Concavity between exact solutions for a sextic potential in four dimensions

(a) A particle in four dimensions has H = −∇² + V with V = 9r⁶/4 − 6r⁴ − 19r² (ħ²/2m = 1). E₀ is its lowest energy with angular momentum ℓ = 2. Enclose E₀ using nearby potentials whose lowest states are known in closed form.
(b) As in (a), with V = 4r⁶ − 8r⁴ − 80r²/3.

Bounds, including those on roots, are rounded outwards (lower ones down, upper ones up). Gaps and percentages come from the rounded numbers as printed.

(a) Writing ψ = r²Yf(r), with Y a spherical harmonic, makes f a radial function in 8 dimensions, with ∇²f = f″ + 7f′/r and weight r⁷.

Let λ be the coefficient of r² in V, here −19. The lowest level E(λ) is a minimum of linear functions, so it is concave. With φ = e^(r² − 3r⁴/8),
  Hφ = [(λ + 11)r² − 16]φ
  H(r²φ) = [(λ + 17)r⁴ − 24r² − 16]φ
  H(r⁴φ) = [(λ + 23)r⁶ − 32r⁴ − 40r²]φ
  H(r⁶φ) = [(λ + 29)r⁸ − 40r⁶ − 72r⁴]φ
At λ = −6N − 11, H keeps polynomials of degree N in r², times φ. The N + 1 eigenfunctions so found have at most N nodes, so they are the lowest.

N = 0, λ = −11: E = −16.

N = 1, λ = −17: the matrix [[−16, −16], [−6, −24]] has the characteristic polynomial E² + 40E + 288, with lowest root −20 − 4√7, between −30.5831 and −30.583.

N = 2, λ = −23: the matrix [[−16, −16, 0], [−12, −24, −40], [0, −6, −32]] has the characteristic polynomial E³ + 72E² + 1232E + 2304, with lowest root between −46.6486 and −46.6485.

N = 3, λ = −29: the matrix [[−16, −16, 0, 0], [−18, −24, −40, 0], [0, −12, −32, −72], [0, 0, −6, −40]] has the characteristic polynomial E⁴ + 112E³ + 3344E² + 13952E − 225792, with lowest root between −64.0532 and −64.0531.

The chord from N = 1 to 2 lies under the curve, so E₀ ≥ (2/3)(−30.5831) + (1/3)(−46.6486) ≥ −35.9383. The chord from N = 3 to 2, continued, lies over it: E₀ ≤ (5/3)(−46.6485) − (2/3)(−64.0532) ≤ −35.0453. The chord from N = 0 to 1, continued, lies over it: E₀ ≤ (4/3)(−30.583) − (1/3)(−16) ≤ −35.444.

A rough trial state does no better. Take f = φ = r¹² e^(−3r²), so that f′/φ = 12/r − 6r. Averaging over the normalized φ², ⟨rⁿ⁺²⟩/⟨rⁿ⟩ = (n + 32)/12, so ⟨1/r²⟩ = 2/5, ⟨r²⟩ = 8/3, ⟨r⁴⟩ = 68/9 and ⟨r⁶⟩ = 68/3. Then
  kinetic = ⟨36r² − 144 + 144/r²⟩ = 96 − 144 + 288/5 = 48/5
  potential = ⟨9r⁶/4 − 6r⁴ − 19r²⟩ = 51 − 136/3 − 152/3 = −45
and E₀ ≤ 48/5 − 45 = −177/5 = −35.4.

So −35.9383 ≤ E₀ ≤ −35.4440, a gap of 3.3% of the height above the bottom of the well (15.1). Numerically (uncertified) E₀ ≈ −35.78111. On the same scale the lower bound misses it by 1.0%, and the upper bounds −35.0453, −35.4440 and −35.4000 by 4.9%, 2.2% and 2.5%.

(b) Let λ be the coefficient of r² in V, here −80/3. With φ = e^(r² − r⁴/2),
  Hφ = [(λ + 16)r² − 16]φ
  H(r²φ) = [(λ + 24)r⁴ − 24r² − 16]φ
  H(r⁴φ) = [(λ + 32)r⁶ − 32r⁴ − 40r²]φ
  H(r⁶φ) = [(λ + 40)r⁸ − 40r⁶ − 72r⁴]φ
At λ = −8N − 16, H keeps polynomials of degree N in r², times φ.

N = 0, λ = −16: E = −16.

N = 1, λ = −24: the matrix [[−16, −16], [−8, −24]] has the characteristic polynomial (E + 8)(E + 32), with lowest root −32.

N = 2, λ = −32: the matrix [[−16, −16, 0], [−16, −24, −40], [0, −8, −32]] has the characteristic polynomial E³ + 72E² + 1088E − 1024, with lowest root between −49.6892 and −49.6891.

N = 3, λ = −40: the matrix [[−16, −16, 0, 0], [−24, −24, −40, 0], [0, −16, −32, −72], [0, 0, −8, −40]] has the characteristic polynomial (E + 40)(E³ + 72E² + 64E − 10240), with lowest root between −68.9153 and −68.9152.

The chord from N = 1 to 2 lies under the curve, so E₀ ≥ (2/3)(−32) + (1/3)(−49.6892) ≥ −37.8964. The chord from N = 3 to 2, continued, lies over it: E₀ ≤ (5/3)(−49.6891) − (2/3)(−68.9153) ≤ −36.8716. The chord from N = 0 to 1, continued, lies over it: E₀ ≤ (4/3)(−32) − (1/3)(−16) ≤ −37.3333.

A rough trial state does no better. Take f = φ = r⁹ e^(−3r²), so that f′/φ = 9/r − 6r. Averaging over the normalized φ², ⟨rⁿ⁺²⟩/⟨rⁿ⟩ = (n + 26)/12, so ⟨1/r²⟩ = 1/2, ⟨r²⟩ = 13/6, ⟨r⁴⟩ = 91/18 and ⟨r⁶⟩ = 455/36. Then
  kinetic = ⟨36r² − 108 + 81/r²⟩ = 78 − 108 + 81/2 = 21/2
  potential = ⟨4r⁶ − 8r⁴ − 80r²/3⟩ = 455/9 − 364/9 − 520/9 = −143/3
and E₀ ≤ 21/2 − 143/3 = −223/6 < −37.1666.

So −37.8964 ≤ E₀ ≤ −37.3333, a gap of 3.3% of the height above the bottom of the well (17.3). Numerically (uncertified) E₀ ≈ −37.71664. On the same scale the lower bound misses it by 1.0%, and the upper bounds −36.8716, −37.3333 and −37.1666 by 4.9%, 2.2% and 3.2%.